Periodic minorants for the fluxonium potential 2φ² − 6 cos φ + 3 cos 2φ

A Josephson junction shunted by an inductor, at zero flux, has H = 4n² + V in units of its charging energy, with V = 2φ² − 6 cos φ + 3 cos 2φ. Here n = −i d/dφ, and φ runs over the whole line. Bound the two lowest levels, E₀ and E₁.

Bounds, including those on π² and E₁ − E₀, are rounded outwards (lower ones down, upper ones up). Gaps come from the printed numbers.

Replacing the cosines by −9 leaves an oscillator of frequency √32, so E₀ ≥ −6.18 and E₁ ≥ −0.52. To do better, take a whole number M, put z = cos(φ/M), and keep the first J of the positive terms in φ² = M²[2(1 − z) + (1/3)(1 − z)² + (4/45)(1 − z)³ + …], for |φ| ≤ πM. Neumann cuts at ±πM only lower the levels, so in each parity the lesser of the inner level and the least V outside is a lower bound. With M = 2, V > 69.4 outside, as π² > 9.8, and J = 1 gives V ≥ 24z⁴ − 36z² − 16z + 25 inside. The inner problem's lowest even and odd states ψ have the sign of a factor G, so μₜ = ∫zᵗGψ dφ are moments of a positive measure (Handy and Bessis). Write (H − E)Gh(z) = GR, with primes for d/dz. Then ∫GRψ dφ = 0 is their recursion.
For E₀, with G = 1 and μ₀ = 1:
  R = (z² − 1)h″ + zh′ + (24z⁴ − 36z² − 16z + 25 − E)h
  24μₜ₊₄ − 36μₜ₊₂ − 16μₜ₊₁ + [(t² + 25) − E]μₜ − t(t − 1)μₜ₋₂ = 0
  μ₄ = (−25 + E + 16μ₁ + 36μ₂)/24
  μ₅ = (−26μ₁ + Eμ₁ + 16μ₂ + 36μ₃)/24
  μ₆ = (−71 + 3E + 48μ₁ + 50μ₂ + 2Eμ₂ + 32μ₃)/48
At E = −0.81,
  h = −z⁶ + z⁵ + z⁴ − 0.8z³ + 0.7z² − 0.1z + 0.063
  h′ = −6z⁵ + 5z⁴ + 4z³ − 2.4z² + 1.4z − 0.1
  h″ = −30z⁴ + 20z³ + 12z² − 4.8z + 1.4
  R = −24z¹⁰ + 24z⁹ + 60z⁸ − 39.2z⁷ − 97.01z⁶ + 61.21z⁵ + 60.922z⁴ − 55.448z³ + 8.199z² + 1.111z + 0.22603
R is positive for −1 < z < 1, with minimum 9.2×10⁻⁴ at z ≈ 0.959. As h > 0 too, the local energy E + R/h exceeds E, and E₀ > −0.81 (Barta).
For E₁, with G = sin(φ/4) and μ₀ = 1:
  R = (z² − 1)h″ + (2z + 1)h′ + (24z⁴ − 36z² − 16z + 25.25 − E)h
  24μₜ₊₄ − 36μₜ₊₂ − 16μₜ₊₁ + [0.25(4t² + 4t + 101) − E]μₜ + tμₜ₋₁ − t(t − 1)μₜ₋₂ = 0
  μ₄ = (−101 + 4E + 64μ₁ + 144μ₂)/96
  μ₅ = (−4 − 109μ₁ + 4Eμ₁ + 64μ₂ + 144μ₃)/96
  μ₆ = (−287 + 12E + 176μ₁ + 182μ₂ + 8Eμ₂ + 128μ₃)/192
At E = 5,
  h = −z⁶ + z⁵ + 2z⁴ + 0.8z² + 0.06z + 0.105
  h′ = −6z⁵ + 5z⁴ + 8z³ + 1.6z + 0.06
  h″ = −30z⁴ + 20z³ + 24z² + 1.6
  R = −24z¹⁰ + 24z⁹ + 84z⁸ − 20z⁷ − 131.05z⁶ + 13.69z⁵ + 89.22z⁴ − 26.96z³ − 7.74z² + 1.255z + 0.58625
R is positive for −1 < z < 1, with minimum 0.024 at z ≈ 0.832. Also h > 0, so E₁ > 5.

The table has the best bounds found for other M and J too, each with an exactly checked h. Diagonalization guides the choice of M, E and the highest moment, and the times leave out the lower orders run first. The gap is from E₀'s lower bound to its best upper bound, which is given below, relative to E₁ − E₀ ≈ 6.19.

M | J | highest moment in either parity | E₀ ≥ | E₁ ≥ | gap | seconds
2 | 1 | 16 | −0.755 | 5.29 | 0.0077 | 0.3
2 | 2 | 16 | −0.7116 | 5.459 | 6.8×10⁻⁴ | 0.3
3 | 1 | 24 | −0.729 | 5.398 | 0.0035 | 0.7
3 | 3 | 32 | −0.707451 | 5.47923 | 9.1×10⁻⁶ | 1
4 | 4 | 40 | −0.7073975 | 5.4795729 | 4.3×10⁻⁷ | 2
5 | 8 | 40 | −0.70739492 | 5.4795749 | 1.8×10⁻⁸ | 4

For M = 3 and J = 3 the potential is 96z⁶ − 144z⁴ − 25.6z³ + 64.8z² − 34.8z + 40.6. Moments up to z⁸, z¹², z¹⁶, z²⁰, z²⁴ and z³² give E₀ ≥ −1.28, −0.90, −0.7136, −0.70766, −0.707470 and −0.707451.

From above, a Gaussian of variance v, and φ times it, have the energies
  1/v + 2v − 6 exp(−0.5v) + 3 exp(−2v)
  3/v + 6v − 6(1 − v) exp(−0.5v) + 3(1 − 4v) exp(−2v)

oscillator states of each parity | v | E₀ ≤ | E₁ ≤
1 | 0.7 | −0.659 | 5.89
4 | 0.5 | −0.707382 | 5.47981
12 | 0.4 | −0.70739481 | 5.4795769
45 | 0.3 | −0.70739481 | 5.4795769

So the best bounds put the transition energy E₁ − E₀ in [6.18696971, 6.18697182].